Delsarte–Yudin bounds for 31 pure states on ℂP² with the Coulomb repulsion 1/r

N = 31 pure states of a system with 3 levels act as classical particles. Unit vectors x and y have the distance r = √(1 − |⟨x,y⟩|²). The energy E sums 1/r over all 465 pairs, and E₀ is its minimum.

Bounds are rounded outwards (lower ones down, upper ones up). Gaps come from the printed bounds, and shares of the gap are rounded so that they add up.

With t = |⟨x,y⟩|², a pair has f(t) = 1/(1 − t)^(1/2). The zonal polynomials of ℂP² are P₁ = (3t − 1)/2, P₂ = (10t² − 8t + 1)/3, P₃ = (35t³ − 45t² + 15t − 1)/4, P₄ = (126t⁴ − 224t³ + 126t² − 24t + 1)/5, … By the addition theorem, each structure factor S_k = 1 + (2/31) Σ_pairs P_k(t) is a sum of squares. For h = Σ c_k P_k,
E = 480.5 c₀ − 15.5 h(1) + Σ_pairs (f − h) + 15.5 Σ_(k≥1) c_k S_k,
so E₀ ≥ 480.5 c₀ − 15.5 h(1) if h ≤ f and c₁, c₂, … ≥ 0.

Where should h touch f? The uniform moments are ⟨t^j⟩ = 1/3, 1/6, 1/10, 1/15, … If S₁ to S_m vanished, a particle's 30 partners would have Σ t^j = 31⟨t^j⟩ − 1 = 28/3, 25/6, 21/10, 16/15, … up to j = m. Rule m, the Gauss or Radau quadrature for these sums, puts w partners at each root t of a polynomial. As f's derivatives are nonnegative, its Hermite interpolant there is an h ≤ f. Each has c_k ≥ 0, and proves E₀ ≥ 15.5 Σ w f. The last column is the rule's own 1 + Σ w P_(m+1)(t), which no real configuration can make negative. All entries are calculated from the unrounded t and w.
m | polynomial | t (w) | f(t) | lower bound | S_(m+1)
1 | 45t − 14 | 0.311 (30) | 1.205 | 560.2 | −4.2
2 | t(56t − 25) | 0 (9.09), 0.446 (20.91) | 1.000, 1.344 | 576.48 | −2.1
3 | 220t² − 140t + 13 | 0.113 (15.52), 0.523 (14.48) | 1.062, 1.449 | 580.560 | 0.59
At m = 4 the rule needs w = −26 at t = 0. Rule 3 has S₅ = 3.1, S₆ = −0.026, S₇ = 0.36, S₈ = 1.6, S₉ = 0.99.

For an explicit h of degree 3, round the nodes to 0.1, 0.1, 0.5, 0.5 (doubled where h is tangent). Calculated unrounded and shown to 5 decimals, f's divided differences are
order 0: 1.05409, 1.05409, 1.41421, 1.41421
order 1: 0.58561, 0.9003, 1.41421
order 2: 0.78674, 1.28478
order 3: 1.2451
h = 1.05409 + 0.58561(t − 0.1) + 0.78674(t − 0.1)² + 1.2451(t − 0.1)²(t − 0.5)
= 0.99717 + 0.56522t − 0.08483t² + 1.2451t³
= 1.29595 + 0.82961 P₁ + 0.4548 P₂ + 0.1423 P₃.
Here f − h = (t − 0.1)²(t − 0.5)² f⁽⁴⁾(ξ)/24 ≥ 0, h(1) = 2.72266 and E₀ ≥ 580.50.

Rule 3 violates S₆ ≥ 0. Linear programs go further, with h ≤ f proved in interval arithmetic.
degree | k > 3 held at S_k ≈ 0 | nearest shells t (w) with w ≥ 0.01, uncertified | lower bound | next S_k ≤ −0.002 (k ≤ 16) | seconds
6 | 6 | 0 (0.07), 0.114 (15.47), 0.524 (14.47) | 580.564 | – | 0.04

The best of 1000 numerical descents has, numerically, 7 kinds of site, with t from 0.009 to 0.600. Its verified energy gives 580.564 ≤ E₀ ≤ 581.042. Random positions average 620.00, so the correlation energy (the amount that the upper bound saves) is 38.96. Relative to the correlation energy, the gap is 53% at degree 1, 12% at 2, 1.2% at 3 and 1.2% at 6.

Of the remaining gap of 0.478, Σ (f − h) supplies 66.8% (all shares are uncertified, and from unrounded values). Here the trial's pairs are assigned to the relaxed optimum's nearest shell in t:
r | partners, relaxed | partners, trial | share of gap
0.690 | 14.5 | 14.71 | 54.9%
0.941 | 15.5 | 13.74 | 10.7%
1.000 | 0.066 | 1.55 | 1.2%
The S_k supply 33.2%. Forbidding P_k at degree 6 adds the last column to the relative gap. A 0 means zero within the solvers' tolerance.
k | c_k | relaxed S_k | trial S_k | share of gap | loss
1 | 0.834 | 0 | 7.1×10⁻⁵ | 0.2% | 248%
2 | 0.464 | 0 | 0.0025 | 3.7% | 45%
3 | 0.146 | 0 | 0.024 | 11.2% | 10%
4 | 0 | 0.60 | 0.90 | 0% | 0
5 | 0 | 3.1 | 2.3 | 0% | 0
6 | 0.0114 | 0 | 0.49 | 18.1% | 0.012%

No slack term can exceed the gap, so a ground state has every r ≥ 0.36 (by interval bounds on the last f − h; the trial's least is 0.632) and S₁ ≤ 0.478/(15.5c₁) ≤ 0.037.